Bose–Bose mixture on the stacked kagome lattice at filling 1/2 + 1/2

Each site of the infinite stacked kagome lattice (kagome layers directly above one another) holds any number of bosons a and b, with n = n_a + n_b. A site has 4 in-plane bonds and 2 interlayer bonds.
H = −Σ_in-plane K_ij − 2 Σ_interlayer K_ij + Σ u_i, with K_ij = a_i†a_j + b_i†b_j + h.c. and u = 30n_a(n_a − 1) + 60n_b(n_b − 1) − 15n_a n_b.
Bound e, the lowest energy per site at mean density ⟨n_a⟩ = 1/2 and ⟨n_b⟩ = 1/2.

Bounds and percentage ranges are rounded outwards (lower ends down, upper ends up). Gaps and other percentages come from the printed numbers.

Anderson's bound writes H as a sum of overlapping cluster Hamiltonians h, each at least its lowest level. A chemical potential handles the density: replacing u by v = u + 5.5n shifts e by 5.5. Each h conserves N = Σ n, so small N can be diagonalized (levels at or near the minimum are rounded down, to certified floors). For the tail of large N, h is bounded by a sum of one-site floors, since ±K_ij ≤ n_i + n_j, and minimizing over the composition gives u ≥ (465/28)n² − 30n_a − 60n_b. Of the coefficients of n_a and n_b, the lower is used for n.
An in-plane bond has h = −K₁₂ + (1/8)(v₁ + v₂). On |a, b⟩, |ab, 0⟩ (symmetrized) it is [11/8, −2; −2, −1/2]. For N = 0…7 the lowest levels, with their (N_a, N_b), are 0, −0.313 (1, 0), −1.7714 (1, 1), −1.334 (2, 1), −1.763 (2, 2), 2.872 (3, 2), 9.989 (4, 2), 20.057 (4, 3). For whole n the floor is (465/224)n² − 7.8125n ≥ 8n − 841/28 on each end, so h ≥ 8N − 841/14, which is at least 3.9285 from N = 8 on.
An interlayer bond has 2 times the h of an in-plane bond.
So e ≥ −5.5 + 2 × (−1.7714) − 3.5428 ≥ −12.586.

Trial states bound e from above. The best Gutzwiller product of one-site states that was found has probabilities P(0), P(1), … ≈ 0.360, 0.284, 0.351, 0.005, <0.001, … with |⟨a⟩| = 0.52 and |⟨b⟩| = 0.48. From its unrounded amplitudes, on-site energy −4.9817 and hopping −4.0059 give e ≤ −8.987. Products of clusters of 2 sites, holding 1/2 of the interlayer bonds, give −9.076. Those of 3 sites, holding 2/3 of the interlayer bonds, give −9.108.

In the table, a cluster's bonds first have equal weights within a class, each with its share of its ends. Then each u, n_a, n_b and bond gets its own weight. The chemical potential is optimized for every entry. Sectors up to the listed N (lower for a row's smaller clusters) are certified one by one, on symmetric states, which hold the lowest level by Perron–Frobenius. Gaps from the reweighted bounds to −9.108 are relative to T = 4.09, the size of the hopping energy in the cluster product.
clusters | sites | N ≤ | states in the largest sector | e ≥ (equal) | e ≥ (reweighted) | gap | seconds
bonds | 2, 2 | 18 | 50 | −12.586 | −12.586 | 85% | 3
pairs of adjacent bonds of one class | 3, 3 | 13 | 512 | −10.957 | −10.892 | 44% | 10
triangles + interlayer bonds | 3, 2 | 13 | 176 | −11.660 | −11.659 | 62% | 2
4-rings | 4 | 16 | 6825 | −10.650 | −10.650 | 38% | 11

At the optimum the 4-site cluster has N = 4, and P(n) ≈ 0.369, 0.265, 0.363, 0.003, <0.001, …, against 0.362, 0.281, 0.353, 0.004, <0.001, … in the cluster product. Thus −10.650 ≤ e ≤ −9.108, and the Gutzwiller bound is too high by 2.9% to 41% of T.

With the hopping scaled by s, using reweighted pairs of adjacent bonds of one class:
s | e ≥ | Gutzwiller e ≤
1/4 | −7.743 | −7.499
1/2 | −8.474 | −7.527
3/4 | −9.573 | −8.085
5/4 | −12.342 | −10.058
3/2 | −13.874 | −11.238
2 | −17.104 | −13.823
As e is concave in s, the true hopping energy at s = 1 is at least (−17.104 + 9.108)/1 = −7.996 and at most (−9.108 + 7.743)/0.75 = −1.82.